Testing second-order perturbation theory for a three-term power-law potential in two dimensions

(a) A particle in two dimensions has H = −∇² + V with V = r² − r/10 − 6/r (ħ²/2m = 1). E₀ is its lowest energy with angular momentum ℓ = 1. Let C be the energy through second order in P = r² − r/10. First order is too high and the second-order term is negative, which suggests E₀ ≥ C. Prove or refute this.
(b) As in (a), with V = r² − r − 6/r and P = r² − r.

Bounds are rounded outwards (lower ones down, upper ones up), and in the proof C is rounded towards E₀. Gaps and percentages come from the rounded numbers as printed.

(a) Writing ψ = re^(iθ)f(r) makes f a radial function in 4 dimensions, with ∇²f = f″ + 3f′/r and weight r³.

Without P the state is φ = e^(−2r), at energy −4. Averaging over the normalized φ², ⟨rⁿ⁺¹⟩/⟨rⁿ⟩ = (n + 4)/4, so ⟨r⟩ = 1, ⟨r²⟩ = 5/4, ⟨r³⟩ = 15/8, ⟨r⁴⟩ = 105/32 and ⟨r⁵⟩ = 105/16. Then the first order is ⟨r² − r/10⟩ = 5/4 − 1/10 = 23/20. The correction gφ solves −∇²g + 4g′ = −r² + r/10 + 23/20, and matching powers gives g = −r³/12 − 23r²/160. The second order is
  ⟨g(P − 23/20)⟩ = ⟨−r⁵/12 − 13r⁴/96 + 529r³/4800 + 529r²/3200⟩ = −35/64 − 455/1024 + 529/2560 + 529/2560 = −2959/5120
so C = −4 + 23/20 − 2959/5120 = −17551/5120 < −3.427.

For real W(r), integrating ‖f′ + Wf‖² by parts gives H = A†A + U, with A = d/dr + W and U = V + div W − W², where div W = W′ + 3W/r (it is enough to treat f that vanish near r = 0). As A†A ≥ 0, E₀ ≥ inf U, and a number lies under U if the difference can be written with no negative term. With W = br + a, U = (1 − b²)r² − (2ab + 1/10)r + 4b − a² + (3a − 6)/r, and inf U is largest near a = 2.00 and b = 0.354. For W = r/3 + 2,
  div W = 4/3 + 6/r and W² = r²/9 + 4r/3 + 4
  U = 8r²/9 − 43r/30 − 8/3
  U + 13/4 = 8r²/9 − 43r/30 + 7/12 = (8/9)(r − 129/160)² + 53/9600 ≥ 0
so E₀ ≥ −13/4 = −3.25. That exceeds C, so the claim is true here.

Upper bound. The mean energy of any trial state is at least E₀. The state f = e^(−ar) has ⟨rⁿ⁺¹⟩/⟨rⁿ⟩ = (n + 4)/(2a), and kinetic energy a². So ⟨H⟩ = a² + 5/a² − 1/(5a) − 4a, which has a minimum near a = 2.36, and a = 7/3 gives E₀ ≤ 49/9 + 45/49 − 3/35 − 28/3 = −6739/2205 < −3.056.

A more flexible state does better. Take f = (1 + 3r/2)φ with φ = e^(−3r), so that f′/φ = −9r/2 − 3/2. Averaging over the normalized φ², ⟨rⁿ⁺¹⟩/⟨rⁿ⟩ = (n + 4)/6, so ⟨1/r⟩ = 2, ⟨r⟩ = 2/3, ⟨r²⟩ = 5/9, ⟨r³⟩ = 5/9 and ⟨r⁴⟩ = 35/54. Then
  norm = ⟨9r²/4 + 3r + 1⟩ = 5/4 + 2 + 1 = 17/4
  kinetic = ⟨81r²/4 + 27r/2 + 9/4⟩ = 45/4 + 9 + 9/4 = 45/2
  potential = ⟨9r⁴/4 + 111r³/40 + 7r²/10 − 68r/5 − 18 − 6/r⟩ = 35/24 + 37/24 + 7/18 − 136/15 − 18 − 12 = −3211/90
and E₀ ≤ (45/2 − 3211/90)/(17/4) = −2372/765 < −3.100.

So −3.250 ≤ E₀ ≤ −3.100, a gap of 2.8% of the kinetic energy (5.43). Numerically (uncertified) E₀ ≈ −3.1106. On the same scale the lower bound misses it by 2.6%, and the upper bounds −3.056 and −3.100 by 1.0% and 0.20%. C ≈ −3.4279 lies below the numerical E₀ by 5.8% of that scale.

(b) Without P the state is φ = e^(−2r), at energy −4. Averaging over the normalized φ², ⟨rⁿ⁺¹⟩/⟨rⁿ⟩ = (n + 4)/4, so ⟨r⟩ = 1, ⟨r²⟩ = 5/4, ⟨r³⟩ = 15/8, ⟨r⁴⟩ = 105/32 and ⟨r⁵⟩ = 105/16. Then the first order is ⟨r² − r⟩ = 5/4 − 1 = 1/4. The correction gφ solves −∇²g + 4g′ = −r² + r + 1/4, and matching powers gives g = −r³/12 − r²/32. The second order is
  ⟨g(P − 1/4)⟩ = ⟨−r⁵/12 + 5r⁴/96 + 5r³/96 + r²/128⟩ = −35/64 + 175/1024 + 25/256 + 5/512 = −275/1024
so C = −4 + 1/4 − 275/1024 = −4115/1024 < −4.018.

With W = kr + b + a/r, U = (1 − k²)r² − (2bk + 1)r − 2ak − b² + 4k + (−2ab + 3b − 6)/r + (2a − a²)/r², and inf U is largest near a = 0.0439, b = 1.81 and k = 0.372. For W = 2r/5 + 9/5 + 1/(25r),
  div W = 8/5 + 27/(5r) + 2/(25r²) and W² = 4r²/25 + 36r/25 + 409/125 + 18/(125r) + 1/(625r²)
  U = 21r²/25 − 61r/25 − 209/125 − 93/(125r) + 49/(625r²)
  r²(U + 119/30) = 21r⁴/25 − 61r³/25 + 1721r²/750 − 93r/125 + 49/625 = (21/25)(r² − 61r/42 + 3/10)² + (9/700)(r − 7/15)² + 31r²/5250 ≥ 0
so E₀ ≥ −119/30 > −3.967. That exceeds C, so the claim is true here.

Upper bound. The state f = e^(−ar) has ⟨rⁿ⁺¹⟩/⟨rⁿ⟩ = (n + 4)/(2a), and kinetic energy a². So ⟨H⟩ = a² + 5/a² − 2/a − 4a, which has a minimum near a = 2.24, and a = 7/3 gives E₀ ≤ 49/9 + 45/49 − 6/7 − 28/3 = −1688/441 < −3.827.

A more flexible state does better. Take f = (1 + 6r/5)φ with φ = e^(−14r/5), so that f′/φ = −84r/25 − 8/5. Averaging over the normalized φ², ⟨rⁿ⁺¹⟩/⟨rⁿ⟩ = 5(n + 4)/28, so ⟨1/r⟩ = 28/15, ⟨r⟩ = 5/7, ⟨r²⟩ = 125/196, ⟨r³⟩ = 1875/2744 and ⟨r⁴⟩ = 9375/10976. Then
  norm = ⟨36r²/25 + 12r/5 + 1⟩ = 45/49 + 12/7 + 1 = 178/49
  kinetic = ⟨7056r²/625 + 1344r/125 + 64/25⟩ = 36/5 + 192/25 + 64/25 = 436/25
  potential = ⟨36r⁴/25 + 24r³/25 − 7r²/5 − 241r/25 − 72/5 − 6/r⟩ = 3375/2744 + 225/343 − 25/28 − 241/35 − 72/5 − 56/5 = −432079/13720
and E₀ ≤ (436/25 − 432079/13720)/(178/49) < −3.868.

So −3.967 ≤ E₀ ≤ −3.868, a gap of 2.0% of the kinetic energy (4.91). Numerically (uncertified) E₀ ≈ −3.8771. On the same scale the lower bound misses it by 1.8%, and the upper bounds −3.827 and −3.868 by 1.0% and 0.19%. C ≈ −4.0186 lies below the numerical E₀ by 2.9% of that scale.